A sum of squares for a compass model in a field on two triangles that share a side

Each site has a spin ½ with Pauli matrices X, Y, Z, and a string is a product of these. Enclose the lowest eigenvalue E₀ of
  (a) H = 3X₁X₂ + 3Z₁Z₃ + 3Y₂Y₃ + 3Z₂Z₄ + 3X₃X₄ − 2Y₁ − 2Y₂ − 2Y₃ − 2Y₄
  (b) H = −Z₁Z₂ − X₁X₃ − Y₂Y₃ − X₂X₄ − Z₃Z₄ − X₁ − 2X₂ − 2X₃ − X₄

Bounds are rounded outwards (lower ones down, upper ones up). Unless stated otherwise, percentages come from the rounded numbers as printed.

(a) Giving each term its own lowest eigenvalue, E₀ ≥ −23. The aim is to write the energy as a constant plus squares A†A, whose means cannot be negative. H is unchanged by the site permutation (1 4)(2 3). Average the ground state over the group that this generates, and write ≃ between operators that then have equal means. Then H ≃ 6X₁X₂ + 6Z₁Z₃ + 3Y₂Y₃ − 4Y₁ − 4Y₂. In A†A, two strings with real coefficients leave a cross term only if they commute, and a relative factor i reverses that. Take
  A₁ = 5 + 2Z₁Z₃ + 5Y₂Y₃ + 2X₃X₄ − 4Y₃ − iZ₁X₂ − 2iX₁Z₂Y₃ + 3iX₂Y₃Z₄
    A₁†A₁ = 88 + 20Z₁Z₃ + 50Y₂Y₃ + 20X₃X₄ − 40Y₃ + 12Z₁X₂X₃Z₄ − 40Y₂ − 10Z₁Z₂Y₃ + 20X₁X₂ + 30Z₂Z₄ + 8X₁Z₂Z₃X₄ + 4Y₁Y₂Y₃ − 6Z₁Y₃Z₄ ≃ 88 + 50Z₁Z₃ + 50Y₂Y₃ + 40X₁X₂ − 80Y₂ + 12Z₁X₂X₃Z₄ − 10Z₁Z₂Y₃ + 8X₁Z₂Z₃X₄ + 4Y₁Y₂Y₃ − 6Z₁Y₂Z₄
  A₂ = 10 + 4Z₁Z₃ + 2Z₂Z₄ + X₃X₄ − 12Y₁ + 8iZ₁X₂ − 4iX₁Z₃ + 3iZ₂X₄ − iX₃Z₄ − iZ₁Y₂X₃ + 3iY₁X₂Z₃ + 2iY₂Z₃X₄ + iZ₁Y₃X₄ − 3iX₁Y₂Z₄ − 2iX₂Y₃Z₄ + iZ₂X₃Y₄
    A₂†A₂ = 384 + 174Z₁Z₃ + 38Z₂Z₄ + 32X₃X₄ − 208Y₁ + 4Z₁Z₂Z₃Z₄ − 24Z₁Y₃Z₄ + 20Y₂Y₃ + 204X₁X₂ + 12Y₁Y₂Z₃Z₄ − 36Z₁X₂X₃Z₄ − 12Z₁Z₂Y₃Y₄ + 42Z₁Y₂Z₄ − 14Y₄ − 16Y₁X₃X₄ + 16X₁Y₃X₄ + 6Y₁X₂Y₃X₄ − 6X₁Y₂X₃Y₄ − 18X₁Y₂X₃ + 16X₂Y₃X₄ − 24X₁Z₂Z₃X₄ + 8Y₁Y₂Y₃ − 16X₁Y₂X₄ + 24Y₂Z₃Z₄ + 6Z₁Z₂Y₃ + 18X₁X₂Y₄ − 16Y₂Y₃Y₄ + 2Z₁Z₃Y₄ ≃ 384 + 212Z₁Z₃ + 236X₁X₂ − 222Y₁ + 4Z₁Z₂Z₃Z₄ + 18Z₁Y₂Z₄ + 20Y₂Y₃ − 36Z₁X₂X₃Z₄ + 2X₁X₂Y₄ − 2X₁Y₂X₃ − 24X₁Z₂Z₃X₄ − 8Y₁Y₂Y₃ + 30Z₁Z₂Y₃ + 2Y₁Z₂Z₄
Let W = 3A₁†A₁ + A₂†A₂, and compare it with the energy term by term:
operator | coefficient in W | in 60H
X₁X₂ | 3·40 + 236 = 356 | 360
Z₁Z₃ | 3·50 + 212 = 362 | 360
Y₂Y₃ | 3·50 + 20 = 170 | 180
Y₁ | −222 | −240
Y₂ | 3·(−80) = −240 | −240
Z₁X₂X₃Z₄ | 3·12 − 36 = 0 | 0
Z₁Z₂Y₃ | 3·(−10) + 30 = 0 | 0
X₁Z₂Z₃X₄ | 3·8 − 24 = 0 | 0
Y₁Y₂Y₃ | 3·4 − 8 = 4 | 0
Z₁Y₂Z₄ | 3·(−6) + 18 = 0 | 0
Z₁Z₂Z₃Z₄ | 4 | 0
X₁X₂Y₄ | 2 | 0
X₁Y₂X₃ | −2 | 0
Y₁Z₂Z₄ | 2 | 0
1 | 3·88 + 384 = 648 | 0
So 60H ≃ W − 648 + 4X₁X₂ − 2Z₁Z₃ + 10Y₂Y₃ − 18Y₁ − 4Y₁Y₂Y₃ − 4Z₁Z₂Z₃Z₄ − 2X₁X₂Y₄ + 2X₁Y₂X₃ − 2Y₁Z₂Z₄. As ⟨W⟩ ≥ 0 and no string's mean exceeds 1 in size, E₀ ≥ (−648 − 4 − 2 − 10 − 18 − 4 − 4 − 2 − 2 − 2)/60 = −58/5 = −11.6.

For an upper bound, start from the state with Y₁ = Y₂ = Y₃ = Y₄ = 1. With c = cos θ and s = sin θ, U = exp(iθG/2) has U†PU = cP + i·sPG if P anticommutes with G. Apply U in turn for
  G = X₃Z₄, c₁ = 3/5, s₁ = −4/5
  G = X₁Z₂, c₂ = 3/5, s₂ = −4/5
  G = X₁Z₃, c₃ = 12/13, s₃ = 5/13
  G = X₂Z₄, c₄ = 4/5, s₄ = 3/5
Only products of the fixed strings have nonzero means in the starting state, so ⟨X₁X₂⟩ = s₂ = −4/5, ⟨Z₁Z₃⟩ = −c₂s₃ = −3/13, ⟨Y₂Y₃⟩ = c₁c₂c₃c₄ = 432/1625, ⟨Z₂Z₄⟩ = −c₂s₄ = −9/25, ⟨X₃X₄⟩ = s₁c₃c₄ + s₂s₃s₄ = −252/325, ⟨Y₁⟩ = c₂c₃ = 36/65, ⟨Y₂⟩ = c₂c₄ = 12/25, ⟨Y₃⟩ = c₁c₃ = 36/65, ⟨Y₄⟩ = c₁c₄ = 12/25. This gives ⟨H⟩ = 3·(−4/5) + 3·(−3/13) + 3·(432/1625) + 3·(−9/25) + 3·(−252/325) − 2·(36/65) − 2·(12/25) − 2·(36/65) − 2·(12/25) ≤ −9.8363.

Hence −11.6 ≤ E₀ ≤ −9.8363, a gap of 18% of the trial energy's depth below the spectrum's mean (at 0). Numerically (uncertified) E₀ ≈ −10.8272, so the upper bound has 56% of the slack. Of the unrounded lower bound's slack in the ground state, in shares rounded to add up, the squares in turn hold 11%, 10%, and the leftover terms 79%.

(b) Term by term, E₀ ≥ −11. Average as before. Then H ≃ −2Z₁Z₂ − 2X₁X₃ − Y₂Y₃ − 2X₁ − 4X₂. Take
  A₁ = 1 − 6Y₂Y₃ − 6iX₁Y₂Z₃ + iZ₁X₂Y₃
    A₁†A₁ = 74 − 12Y₂Y₃ − 72X₁X₃ − 12Z₁Z₂
  A₂ = 6Z₁Z₂ − X₁ − 6iY₁Z₂
    A₂†A₂ = 73 − 72X₁ − 12Z₁Z₂
  A₃ = 1 − 6Y₂Y₃ − 6iY₂Z₃ + 2iY₂X₃Z₄
    A₃†A₃ = 77 − 12Y₂Y₃ − 72X₃ − 24Z₃Z₄ ≃ 77 − 12Y₂Y₃ − 72X₂ − 24Z₁Z₂
Let W = A₁†A₁ + A₂†A₂ + 2A₃†A₃:
operator | in W | in 36H
Z₁Z₂ | −12 − 12 + 2·(−24) = −72 | −72
X₁X₃ | −72 | −72
Y₂Y₃ | −12 + 2·(−12) = −36 | −36
X₁ | −72 | −72
X₂ | 2·(−72) = −144 | −144
1 | 74 + 73 + 2·77 = 301 | 0
So 36H ≃ W − 301. As ⟨W⟩ ≥ 0, E₀ ≥ −301/36 ≥ −8.3612.

For an upper bound, start from the state with X₁ = X₂ = X₃ = X₄ = 1. Apply U in turn for
  G = Z₁Y₂, c₁ = 40/41, s₁ = 9/41
  G = Z₃Y₄, c₂ = 40/41, s₂ = 9/41
  G = Z₂Y₃, c₃ = 40/41, s₃ = −9/41
Then ⟨Z₁Z₂⟩ = s₁ = 9/41, ⟨X₁X₃⟩ = ⟨X₂X₄⟩ = c₁c₂c₃ = 64000/68921, ⟨Y₂Y₃⟩ = −c₁s₃ = 360/1681, ⟨Z₃Z₄⟩ = s₂c₃ = 360/1681, ⟨X₁⟩ = c₁ = 40/41, ⟨X₂⟩ = c₁c₃ = 1600/1681, ⟨X₃⟩ = c₂c₃ = 1600/1681, ⟨X₄⟩ = c₂ = 40/41. This gives ⟨H⟩ = −9/41 − 64000/68921 − 360/1681 − 64000/68921 − 360/1681 − 40/41 − 2·(1600/1681) − 2·(1600/1681) − 40/41 ≤ −8.2635.

Hence −8.3612 ≤ E₀ ≤ −8.2635, a gap of 1.2% of the trial energy's depth below the spectrum's mean (at 0). Numerically E₀ ≈ −8.2793, so the lower bound has 84% of the slack. The squares hold 48%, 2%, 50%.